A strict-correlation bound on the ground state of two electrons hopping on 10 sites of a diamond lattice

A finite lattice model has two spin-polarized electrons, at most one per site. With coordinates in units of 1/√3, the sites are A (1,2,0), B (4,1,1), C (2,3,1), D (5,0,2), E (3,2,2), F (1,4,2), G (0,3,3), H (4,3,3), J (2,5,3), K (1,6,4). The screened pair energy 120 exp(−r/2)/r is rounded to w = 73, 32, 24, 16, 14, 10, 7, 6, 5, 3 at squared distances r² = 1, 8/3, 11/3, 16/3, 19/3, 8, 32/3, 35/3, 43/3, 56/3. A trap 7r² around C gives the rounded site energies v = A 7, B 19, C 0, D 44, E 7, F 7, G 19, H 19, J 19, K 44. With n_i counting the particles on site i, the Hamiltonian is Ĥ = T + Σ v_i n_i + W, where W is the total repulsion and T hops with amplitude −t = −3 along the bonds AC, BD, BE, CE, CF, EH, FG, FJ, JK. E₀ is its lowest eigenvalue.

Bounds are rounded outwards (lower ones down, upper ones up). Gaps come from the printed numbers.

The pair energies are
   B  C  D  E  F  G  H  J  K
A 24 73 10 32 32 24 14 14  7
B    32 73 73 14 10 32 10  5
C       14 73 73 32 32 32 14
D          32  7  6 24  6  3
E             32 24 73 24 10
F                73 24 73 32
G                   16 32 24
H                      32 14
J                         73

Upper bounds. Without hopping, a best configuration (list of occupied sites) is AH, with repulsion 14 and site energy 26, so E₀ ≤ 40. A trial vector from diagonalizing 45 states gives E₀ ≤ 35.67, with ⟨n⟩ = A 0.01, B 0.78, C 0.04, D 0.02, E 0.18, F 0.78, G 0.08, H 0.02, J 0.09, K 0.001. Gaps are relative to the 4.33 that hopping gains.

Lower bounds. For any potential u, Ĥ = (T + Σ (v_i + u_i) n_i) + (W − Σ u_i n_i). The first part describes free fermions, and is at least the sum of its lowest filled levels, which are rounded down here. The second is classical, and is at least its minimum over the 45 configurations.
1. Take u = 0. The filled levels sum to −2.90 + 5.64 = 2.74. The classical minimum is 3, at DK. So E₀ ≥ 5.74 (gap 691%).
2. Take u = −v, which leaves bare hopping. The filled levels sum to −6.57 − 4.86 = −11.43. The classical minimum is 14 + 26 = 40, at AH (tied with AJ and BF). So E₀ ≥ 28.57 (gap 164%).
3. Take the mean field of the trial occupations, Σ_{j≠i} w_ij ⟨n_j⟩, rounded and shifted: u = (27, 0, 73, 41, 62, 4, 45, 34, 45, 11). The filled levels sum to 10.51 + 18.68 = 29.19. The classical minimum is 14 − 114 = −100, at CD. So E₀ ≥ −70.81 (gap 2459%).
4. Maximize over u, which is Kohn–Sham theory with the strictly correlated functional, and round: u = (24.5, 14, 40.5, 0, 32, 26.5, 18, 16, 16, 0). The filled levels sum to 29.13 + 30.62 = 59.75. The classical minimum is 14 − 40.5 = −26.5, at AH (tied with AJ, BF, CD, CG, CK and EF). So E₀ ≥ 33.25 (gap 56%).

Before u is rounded, mixtures of the free ground states and of the classical minima share one density, A 0.31, B 0.41, C 0.12, D 0.02, E 0.16, F 0.57, G 0.09, H 0.07, J 0.23, K 0.01 (uncertified; rounding makes them total 1.99). The determinant of the filled levels is itself a trial state, with energy at most 39.4. The gap of 2.42 has two sources: the trial vector lies 1.20 above step 4's sum of levels and 1.22 above its classical minimum. Eight of the vector's likeliest configurations are
configuration | repulsion W | Σu | W − Σu above its minimum | probability
BF | 14 | 40.5 | 0 | 0.627
EF | 32 | 58.5 | 0 | 0.132
BJ | 10 | 30 | 6.5 | 0.059
BG | 10 | 32 | 4.5 | 0.055
BC | 32 | 54.5 | 4 | 0.034
EJ | 24 | 48 | 2.5 | 0.021
EG | 24 | 50 | 0.5 | 0.020
DF | 7 | 26.5 | 7 | 0.015

Changing the hopping, with u optimized anew and each gap relative to that hopping's gain:
t | E₀ ≥, with u = 0 | E₀ ≥, best u | E₀ ≤ | gap
2 | 7.9 | 36.17 | 37.92 | 84%
3 | 5.7 | 33.25 | 35.67 | 56%
5 | 0.3 | 26.72 | 29.94 | 32%
15 | −33.3 | −10.01 | −5.06 | 11%
50 | −163.0 | −142.78 | −136.51 | 3.6%
200 | −732.2 | −713.56 | −706.77 | 0.91%